A particle in a polyomino of 14 squares

· A B C ·
D E F G ·
H I J K L
M N · · ·

A to N are unit squares. Bound the lowest eigenvalue λ of the continuum −∇² in the lettered region, with ψ = 0 on its walls. Is the five-point finite-difference eigenvalue a bound here?

Bounds are rounded outwards (lower ones down, upper ones up). Gaps and percentages come from the printed bounds.

Enlarging the region lowers λ, so the enclosing 5×4 box gives λ ≥ π²(1/25 + 1/16) ≥ 1.011. Rounding it into a disc of the same area 14 also lowers it (Faber–Krahn), so λ ≥ 2.4048²π/14 ≥ 1.297. Along a wall-to-wall chord of length ℓ, the kinetic energy is at least π²/ℓ² per unit probability. Summed over the axis-parallel chords through a point, 1/ℓ² is 1/25 + 1/16 = 41/400 in I; 1/16 + 1/16 = 1/8 in E; 1/25 + 1/9 = 34/225 in H, J and K; 1/16 + 1/9 = 25/144 in A, D, F and G; 1/9 + 1/9 = 2/9 in B and C; 1/16 + 1/4 = 5/16 in N; and no less in L and M. So λ ≥ 41π²/400 ≥ 1.011.

The inscribed 3×3 rectangle ABCEFGIJK gives λ ≤ 2π²/9 ≤ 2.194. A better trial state mixes the normalized ground states of three rectangles, each extended by zero: u₁ on ABCEFGIJK (3×3, level 2.194), u₂ on DEFGHIJK (4×2, level 3.085) and u₃ on DEHIMN (2×3, level 3.565). Where they overlap, (∫uᵢuⱼ, ∫∇uᵢ·∇uⱼ) is (0.722, 1.24) for u₁u₂; (0.113, −0.384) for u₁u₃; (0.486, 0.834) for u₂u₃. These are rounded to the safe side, and ψ = 5u₁ + u₂ + 2u₃ has ∫ψ² ≥ 41.424 and ∫|∇ψ|² ≤ 80.251, so λ ≤ 1.938.

Hersch's method gives each shared edge its own number p, and adds p∫ψ² over that edge to the energy on one side and −p∫ψ² on the other, which changes nothing in total. Each square then separates into intervals with these Robin coefficients at their ends (∞ at walls), and λ is at least the lowest square's level. The table gives each interval's two coefficients and its ground state, with rounded constants and coordinates measured within the square, and adds up the exact levels, each rounded down.

square | x ends: ground state | y ends: ground state | level ≥
A | (∞, −0.2): sin(1.43x) | (−1.11, ∞): sinh(0.581(1−y)) | 2.050 − 0.338 = 1.712
B | (0.2, 0.74): cos(0.904x − 0.22) | (−0.69, ∞): sin(0.935(1−y)) | 0.816 + 0.874 = 1.690
C | (−0.74, ∞): sin(0.861(1−x)) | (−0.66, ∞): sin(0.976(1−y)) | 0.740 + 0.953 = 1.693
D | (∞, −1.23): sinh(0.850x) | (−0.02, ∞): sin(1.56(1−y)) | −0.723 + 2.427 = 1.704
E | (1.23, −0.11): cos(0.841x − 0.97) | (0.15, 1.11): cos(0.992y − 0.15) | 0.707 + 0.983 = 1.690
F | (0.11, 0.74): cos(0.847x − 0.13) | (0.39, 0.69): cos(0.987y − 0.38) | 0.717 + 0.973 = 1.690
G | (−0.74, ∞): sin(0.861(1−x)) | (0.39, 0.66): cos(0.975y − 0.38) | 0.740 + 0.951 = 1.691
H | (∞, −0.63): sin(1.02x) | (0.81, 0.02): cos(0.810y − 0.79) | 1.031 + 0.656 = 1.687
I | (0.63, 0.37): cos(0.954x − 0.58) | (1.54, −0.15): sin(0.882y + 0.52) | 0.909 + 0.778 = 1.687
J | (−0.37, 0.71): sin(0.263(1−x) + 0.36) | (∞, −0.39): sin(1.27y) | 0.069 + 1.622 = 1.691
K | (−0.71, 2.87): sin(0.266(1−x) + 0.093) | (∞, −0.39): sin(1.27y) | 0.070 + 1.622 = 1.692
L | (−2.87, ∞): sinh(2.85(1−x)) | (∞, ∞): sin(πy) | −8.128 + 9.869 = 1.741
M | (∞, −0.58): sin(1.08x) | (∞, −0.81): sin(0.741y) | 1.159 + 0.548 = 1.707
N | (0.58, ∞): sin(1.87(1−x)) | (∞, −1.54): sinh(1.34y) | 3.501 − 1.806 = 1.695

Hence λ ≥ 1.687, set by H and I. Subdividing tightens this. Each row below uses the optimal p on its grid for the lower bound, and Rayleigh–Ritz with piecewise biquadratic functions for the upper one. Graded parts grow as 1:3:5:… from both ends.

parts per side | numbers p | functions | lower | upper | gap/upper | time
1 | 19 | 39 | 1.692 | 1.812 | 6.6% | 8 ms
2 equal | 94 | 189 | 1.740 | 1.800 | 3.3% | 20 ms
4 equal | 412 | 825 | 1.767 | 1.795 | 1.6% | 50 ms
8 equal | 1720 | 3441 | 1.781 | 1.794 | 0.72% | 0.2 s
8 graded | 1720 | 3441 | 1.7857 | 1.7923 | 0.37% | 0.1 s
16 graded | 7024 | 14049 | 1.7902 | 1.7921 | 0.11% | 0.8 s

The certificate's 1.687 closes 79% of the gap between Faber–Krahn's 1.297 and the upper bound 1.7921.

On a box, the five-point Laplacian always underestimates λ. On this region it gives, in floating point:

spacing | inner points | eigenvalue | verdict
1/2 | 39 | 1.8337 | too high
1/3 | 100 | 1.8222 | too high
1/4 | 189 | 1.8147 | too high
1/6 | 451 | 1.8066 | too high
1/8 | 825 | 1.8024 | too high
1/12 | 1909 | 1.7984 | too high
1/16 | 3441 | 1.7965 | too high
1/24 | 7849 | 1.7947 | too high

So it is not a lower bound here.